Ground-state bootstrap of two planar rotors with nematic coupling

The angles φⱼ have period 2π, and nⱼ = −i ∂/∂φⱼ has no cut-off. H = n₁² + n₂² + V, with
  V = cos φ₁ + 2 cos φ₂ + 3 cos(φ₁ − φ₂) − 6 cos(2φ₁ − 2φ₂).
Bound the ground energy E₀ on both sides.

Bounds, including derived ones, are rounded outwards (lower ones down, upper ones up). Gaps and growth factors come from the printed numbers.

The ground state is invariant under (φ₁, φ₂) → (−φ₁, −φ₂). For an angle θ, write i[H, θ] = 2κm with [θ, m] = i, and V′ = i[m, V]. The stationarity of m sin tθ is the recursion 2κt⟨m cos tθ m⟩ = ⟨V′ sin tθ⟩ − ½κt³⟨cos tθ⟩. For instance, at t = 1:
  θ = 2φ₁ − 2φ₂: κ = 8, m = 0.25n₁ − 0.25n₂, V′ = −0.25 sin φ₁ + 0.5 sin φ₂ − 1.5 sin(φ₁ − φ₂) + 6 sin(2φ₁ − 2φ₂)
    ⟨m cos θ m⟩ = (24 − 6⟨cos(φ₁ − φ₂)⟩ − 2⟨cos(2φ₁ − φ₂)⟩ − ⟨cos(φ₁ − 2φ₂)⟩ − 32⟨cos(2φ₁ − 2φ₂)⟩ + ⟨cos(3φ₁ − 2φ₂)⟩ + 2⟨cos(2φ₁ − 3φ₂)⟩ + 6⟨cos(3φ₁ − 3φ₂)⟩ − 24⟨cos(4φ₁ − 4φ₂)⟩)/128
  θ = φ₁: κ = 1, m = n₁, V′ = −sin φ₁ − 3 sin(φ₁ − φ₂) + 12 sin(2φ₁ − 2φ₂)
    ⟨m cos θ m⟩ = −0.25 − 0.25⟨cos φ₁⟩ − 0.75⟨cos φ₂⟩ + 0.25⟨cos 2φ₁⟩ + 0.75⟨cos(2φ₁ − φ₂)⟩ + 3⟨cos(φ₁ − 2φ₂)⟩ − 3⟨cos(3φ₁ − 2φ₂)⟩
  θ = φ₁ − φ₂: κ = 2, m = 0.5n₁ − 0.5n₂, V′ = −0.5 sin φ₁ + sin φ₂ − 3 sin(φ₁ − φ₂) + 12 sin(2φ₁ − 2φ₂)
    ⟨m cos θ m⟩ = (−6 − 2⟨cos φ₁⟩ − ⟨cos φ₂⟩ + 20⟨cos(φ₁ − φ₂)⟩ + ⟨cos(2φ₁ − φ₂)⟩ + 2⟨cos(φ₁ − 2φ₂)⟩ + 6⟨cos(2φ₁ − 2φ₂)⟩ − 24⟨cos(3φ₁ − 3φ₂)⟩)/16

For a real periodic F, H is the local energy ε = (H exp F)/exp F plus a positive form in the operators ∂ⱼ − ∂ⱼF. Take
  F = 0.3 cos φ₁ − 0.6 cos φ₂ − cos(φ₁ − φ₂) + 0.3 cos(2φ₁ − 2φ₂)
  ∂₁F = −0.3 sin φ₁ + sin(φ₁ − φ₂) − 0.6 sin(2φ₁ − 2φ₂)
  ∂₂F = 0.6 sin φ₂ − sin(φ₁ − φ₂) + 0.6 sin(2φ₁ − 2φ₂)
  ε = −1.585 + 0.7 cos φ₁ + 1.7 cos φ₂ + 0.045 cos 2φ₁ + 2.2 cos(φ₁ − φ₂) + 0.18 cos 2φ₂ + 0.06 cos(2φ₁ − φ₂) + 0.42 cos(φ₁ − 2φ₂) − 2.6 cos(2φ₁ − 2φ₂) + 0.18 cos(3φ₁ − 2φ₂) − 0.36 cos(2φ₁ − 3φ₂) − 1.2 cos(3φ₁ − 3φ₂) + 0.36 cos(4φ₁ − 4φ₂)
A sum of squares proves ε ≥ −5.41, so E₀ ≥ −5.41. With more harmonics,
  F = 0.17 cos φ₁ − 0.65 cos φ₂ − 1.48 cos(φ₁ − φ₂) − 0.06 cos(φ₁ − 2φ₂) + 0.3 cos(2φ₁ − 2φ₂) + 0.04 cos(3φ₁ − 3φ₂)
  ε = −2.7995 + 0.316 cos φ₁ + 1.3352 cos φ₂ + 0.01445 cos 2φ₁ + 1.594 cos(φ₁ − φ₂) + 0.22145 cos 2φ₂ + 0.16 cos(2φ₁ − φ₂) + 0.56 cos(φ₁ − 2φ₂) − 1.0646 cos(2φ₁ − 2φ₂) + 0.078 cos(φ₁ − 3φ₂) + 0.18 cos(3φ₁ − 2φ₂) − 0.144 cos(2φ₁ − 3φ₂) − 1.056 cos(3φ₁ − 3φ₂) + 0.009 cos(2φ₁ − 4φ₂) + 0.0204 cos(4φ₁ − 3φ₂) − 0.186 cos(3φ₁ − 4φ₂) + 0.0048 cos(4φ₁ − 4φ₂) − 0.0216 cos(4φ₁ − 5φ₂) + 0.144 cos(5φ₁ − 5φ₂) + 0.0144 cos(6φ₁ − 6φ₂)
Now ε ≥ −5.19, so E₀ ≥ −5.19.

At level L, an operator O combines products of up to L of V's exponentials, and of up to L − 1 with one nⱼ. Every state has ⟨O†O⟩ ≥ 0, and the ground state is stationary and has ⟨O†[H, O]⟩ ≥ 0 too. The least and greatest ⟨H⟩ that they allow bound E₀, by exactly checked semidefinite duals. The gap is from the lower bound to the best trial energy, relative to the energy gained from V, −E₀ ≈ 4.85.

L | operators | lower, from ⟨O†O⟩ alone | lower | upper | gap | seconds
1 | 11 | −5.30 | −5.16 | none | 0.064 | 0.07
2 | 45 | −4.8543 | −4.8491 | −1.09 | 3.0×10⁻⁴ | 0.9
3 | 109 | −4.8488 | −4.8476279 | −1.66 | 9.9×10⁻⁷ | 18

Trial states give E₀ ≤ −3.58 (a product state) and E₀ ≤ −4.8476231 (all |nⱼ| ≤ 15). With constraints left out at level 2:

restriction | lower | distance from the best trial energy grows by
no exponential multiplies an nⱼ | −4.867 | ×13
only multiples of one term's angle | −4.8508 | ×2.2
⟨O†[H, O]⟩ ≥ 0 only at level 1, stationarity kept | −4.8535 | ×4.0
no new operator uses φ₁ | −4.8513 | ×2.5
no new operator uses φ₂ | −4.8536 | ×4.0

The constraints bound other means too. The last two columns are uncertified.

mean of | certified at level 2, with ⟨H⟩ ≤ the trial energy | an optimum of ⟨O†O⟩ ≥ 0 at level 1 | product state
cos(2φ₁ − 2φ₂) | [0.6154, 0.6176] | 0.66 | 0.47
cos(φ₁ − φ₂) | [−0.8833, −0.8787] | −0.73 | −0.83
cos φ₁ | [0.689, 0.704] | 0.53 | 0.90
cos φ₂ | [−0.732, −0.718] | −0.71 | −0.91
n₁² | [1.057, 1.072] | 0.80 | 1.25
n₁n₂ | [−0.930, −0.917] | −0.72 | 0 within 10⁻⁴
n₂² | [1.181, 1.193] | 0.93 | 1.39

The mean of cos φ₁ is provably positive, so that term is frustrated. O = 0.9 sin φ₁ − sin φ₂ − 0.1 sin(φ₁ − φ₂) has zero mean, ⟨O[H, O]⟩ ≤ 1.151 and ⟨O²⟩ ≥ 1.19, so E₁ − E₀ ≤ 0.968 (diagonalization gives 0.840). Second-order perturbation theory gives −7.00, which is provably too low. The harmonic approximation min V + ½Σω, with min V ≈ −10 and ω ≈ 0.96, 10.44, gives −4.3, which is provably too high.